Bottom of the lowest band, from local energies, in an oblique lattice with plane group p2

A particle in the infinite continuum has H = −∇² + V, where

V = 0.6 C₁ + 0.5 C₂
C₁ = cos x
C₂ = cos y

The coordinates are the phases bᵢ·r of the cell's reciprocal basis, so ∇² = ∂x² + 0.5∂x∂y + 1.25∂y², with energies in units of ħ²b₁²/2m. Reciprocal vectors G = (h, j) have integer entries, and |G|² = h² + 0.5hj + 1.25j². Bound the least energy E₀, which is measured from V's mean.

Bounds are rounded outwards (lower ones down, upper ones up). Percentages come from the printed numbers.

Term by term, V ≥ v = −(0.6×1 + 0.5×1) = −1.1. To improve on E₀ ≥ −1.1, write H = (∇ + ∇S)†·(∇ + ∇S) + ε, with S real and periodic. Here ε = V + ∇²S − |∇S|² is the local energy of exp(−S). The first term is nonnegative and annihilates exp(−S), so min ε ≤ E₀ ≤ max ε (Barta).

Build S from C₁ and C₂. Each symmetrized wave C below has −∇²C = tC, so its coefficient in ∇Cᵢ·∇Cⱼ is that in CᵢCⱼ times (tᵢ + tⱼ − t)/2.

wave | t | size at most
C₁ | 1 | 1
C₂ | 1.25 | 1
C₃ = cos(x − y) | 1.75 | 1
C₄ = cos(x + y) | 2.75 | 1
C₅ = cos 2x | 4 | 1
C₆ = cos 2y | 5 | 1

C₁² = 1/2 + (1/2) C₅, so |∇C₁|² = 1/2 − (1/2) C₅
C₁C₂ = (1/2) C₃ + (1/2) C₄, so ∇C₁·∇C₂ = (1/8) C₃ − (1/8) C₄
C₂² = 1/2 + (1/2) C₆, so |∇C₂|² = 5/8 − (5/8) C₆

For S = s₁C₁ + s₂C₂, ε has mean −0.5 s₁² − 0.625 s₂², and its terms include C₁ times 0.6 − s₁ and C₂ times 0.5 − 1.25 s₂.

The coefficients 0.6 and 0.4 would make ∇²S cancel V. Tuned for a term-by-term estimate, S = 0.4 C₁ + 0.4 C₂ gives
ε = −0.18 + 0.2 C₁ − 0.04 C₃ + 0.04 C₄ + 0.08 C₅ + 0.1 C₆.
The waves add up to at most 0.4600 in size, so E₀ ≥ −0.640.

Tuned for the true minimum, S = 0.39 C₁ + 0.29 C₂ gives
ε = −0.1286125 + 0.21 C₁ + 0.1375 C₂ − 0.028275 C₃ + 0.028275 C₄ + 0.07605 C₅ + 0.0525625 C₆.
Subdivision proves −0.411 ≤ ε ≤ 0.35 everywhere.

Since min ε is concave in S, it can be maximized numerically, and then proved by subdivision. The listed waves join S in order of their terms' sizes in the last ε above. The shortfall is measured from the upper end of −0.2531138 ≤ E₀ ≤ −0.2531137, which Ritz's method and a Schur complement give in 481 fully symmetric functions (the ground state is positive, so it has that symmetry).

waves in S | rounded coefficients of C₁, C₂ | E₀ ≥ | relative shortfall | time
C₁ and C₂ | 0.39, 0.29 | −0.411 | 62% | 24 ms
+ C₅, C₆ | 0.48, 0.36 | −0.326 | 29% | 28 ms
+ C₃, C₄ | 0.50, 0.36 | −0.290 | 15% | 57 ms
+ 6 more from the previous row's ε | 0.54, 0.38 | −0.264 | 4.3% | 91 ms
+ 12 more from the previous row's ε | 0.56, 0.38 | −0.2544 | 0.51% | 0.2 s
+ 24 more from the previous row's ε | 0.56, 0.38 | −0.253190 | 0.030% | 0.7 s

Second-order perturbation theory gives −0.6²×(1/2)/1 − 0.5²×(1/2)/1.25 ≈ −0.2800, which is provably too low, by about 11% of |E₀|.

Scale V by λ, and compare the first row's bound and relative shortfall with those of the Schur complement on the 3 functions of least t, which lowers λV among the rest to a floor proved afresh for each λ. Barta's bounds use the unrounded coefficients.

λ | E₀ at most | floor of λV | rounded coefficients in S | Barta | Schur
0.25 | −0.017370 | −0.275 | 0.14, 0.095 | −0.0392 (126%) | −0.017392 (0.13%)
1 | −0.2531137 | −1.1 | 0.39, 0.29 | −0.411 (62%) | −0.275 (8.6%)
4 | −2.35 | −4.4 | 0.89, 0.69 | −2.73 (16%) | −3.78 (61%)
16 | −13.34 | −17.6 | 1.9, 1.5 | −13.94 (4.5%) | −20.6 (54%)

Barta's bound is the higher only at λ = 4 and 16.